Exact dimer ground states of a spin-(½, ½, 1, 1) chain with two dimers per cell

Each cell n ∈ ℤ has spins aₙ, bₙ, cₙ and dₙ of lengths ½, ½, 1 and 1 (ħ = 1), in that order. With Tₙ = aₙ + bₙ and Uₙ = cₙ + dₙ,

H = D + λV, D = Σₙ [0.5 Tₙ² + 0.5 Uₙ²], V = Σₙ [cₙ·Tₙ₊₁ + 2 dₙ·Tₙ + aₙ·Uₙ].

Singlets on these dimers have energy 0. Bracket the range −λ₋ ≤ λ ≤ λ₊ in which no state is lower.

Bounds are rounded outwards (lower ones down, upper ones up), but values after ≈ are rounded to the nearest. Percentages come from the printed bounds.

If C is a spin, or a sum of spins, outside a dimer of total spin T, and has length at most ℓ, then −r T²/2 ≤ C·T ≤ ℓ T²/2, with r = 1 for ℓ = ½ and ℓ + 1 otherwise, the triplet being the worst case. H ≥ 0 as long as each dimer's term in D pays for its terms in λV.

For λ > 0, the terms of V, grouped by dimer, obey (cₙ₋₁ + dₙ)·Tₙ + dₙ·Tₙ ≥ −(3 + 2) Tₙ²/2 and aₙ·Uₙ ≥ −Uₙ²/2, so λ₊ ≥ 1/5. H is also the sum of the translates of

0.5 T₂² + 0.125 U₁² + 0.375 U₂² + λ[c₁·T₂ + 2 d₂·T₂ + a₂·U₂],

which on c₁…d₂ first turns negative at |λ| = 0.3643 for total spin 0, 0.3277 for 1, 0.4314 for 2 and 0.5973 for 3 (and no sooner for any other), so λ₊ ≥ 0.327.

Any state with ⟨λV⟩ < 0 wins once |λ| > ⟨D⟩/|⟨V⟩|. Trial states that gained little or nothing are left out. As a product state that repeats every two cells, couple a₁ + c₁ (spin 3/2) with d₁ to total spin ½, pointing up, so that ⟨a₁·d₁⟩ = −5/6, ⟨c₁·d₁⟩ = −5/3, ⟨aᶻ₁⟩ = 5/18, ⟨cᶻ₁⟩ = 5/9 and ⟨dᶻ₁⟩ = −1/3; likewise a₂ + c₂ with d₂, pointing down; point b₁ up and b₂ down. Per cell this has ⟨D⟩ = 11/9 and ⟨V⟩ = −224/81, so λ₊ ≤ 99/224 ≈ 0.4420. The best state of a finite run, with singlets elsewhere, gives λ₊ ≤ 0.4002 on c₁…d₂ (total spin 1) and 0.3782 on a₁…d₂ (0). Matrix-product states of bond dimension χ give λ₊ ≤ 1.5798/4.3240 ≤ 0.3654 (χ = 4), 1.5077/4.4209 ≤ 0.3411 (χ = 8) and 1.4744/4.3359 ≤ 0.3401 (χ = 16). Sharing each term among its copies in a cluster, equally or optimally, gives these lower bounds on λ₊:

best cluster tried of each length | equal shares | optimized | short of 0.3401 by | time
c₁…d₂ | 0.310 | 0.327 | 3.9% | 0.05 s
b₁…d₂ | 0.310 | 0.327 | 3.9% | 0.07 s
a₁…d₂ | 0.3169 | 0.328 | 3.6% | 0.2 s
a₁…a₃ | 0.3169 | 0.328 | 3.6% | 0.7 s
a₁…b₃ | 0.292 | 0.3353 | 1.4% | 4 s

So 0.3353 ≤ λ₊ ≤ 0.3401. The lower bound comes from the row a₁…b₃, and the upper from the state with χ = 16, by separate certificates that are not printed.

For λ < 0, the terms of −V, grouped by dimer, obey −(cₙ₋₁ + dₙ)·Tₙ − dₙ·Tₙ ≥ −(2 + 1) Tₙ²/2 and −aₙ·Uₙ ≥ −(1/2) Uₙ²/2, so λ₋ ≥ 1/3. H is also the sum of the translates of

0.5 T₂² + 0.125 U₁² + 0.375 U₂² + λ[c₁·T₂ + 2 d₂·T₂ + a₂·U₂],

which on c₁…d₂ first turns negative at |λ| = 0.4808 for total spin 1, 0.5637 for 2, 0.6844 for 3 and 0.8126 for 4 (and no sooner for any other), so λ₋ ≥ 0.48.

As a product state that repeats every two cells, couple b₁ + d₁ (spin 3/2) with c₁ to total spin ½, pointing up, so that ⟨b₁·c₁⟩ = −5/6, ⟨c₁·d₁⟩ = −5/3, ⟨bᶻ₁⟩ = 5/18, ⟨dᶻ₁⟩ = 5/9 and ⟨cᶻ₁⟩ = −1/3; likewise b₂ + d₂ with c₂, pointing down; point a₁ up and a₂ down. Per cell this has ⟨D⟩ = 11/9 and ⟨V⟩ = 52/27, so λ₋ ≤ 33/52 ≈ 0.6346. Finite runs give λ₋ ≤ 0.5722 on c₁…d₂ (total spin 1) and 0.5600 on a₁…d₂ (1). Matrix-product states give λ₋ ≤ 1.4044/2.7017 ≤ 0.5199 (χ = 4), 1.3048/2.5618 ≤ 0.5094 (χ = 8) and 1.2609/2.4890 ≤ 0.5066 (χ = 16). The shares printed above for c₁…d₂ are rounded, so its optimized bound below is higher. Clusters give these lower bounds on λ₋:

best cluster tried of each length | equal shares | optimized | short of 0.5066 by | time
c₁…d₂ | 0.473 | 0.481 | 5.1% | 0.05 s
b₁…d₂ | 0.473 | 0.481 | 5.1% | 0.08 s
a₁…d₂ | 0.429 | 0.489 | 3.5% | 0.2 s
a₁…a₃ | 0.429 | 0.489 | 3.5% | 0.8 s
a₁…b₃ | 0.423 | 0.4984 | 1.6% | 4 s

So 0.4984 ≤ λ₋ ≤ 0.5066. The lower bound comes from the row a₁…b₃, and the upper from the state with χ = 16, by separate certificates that are not printed.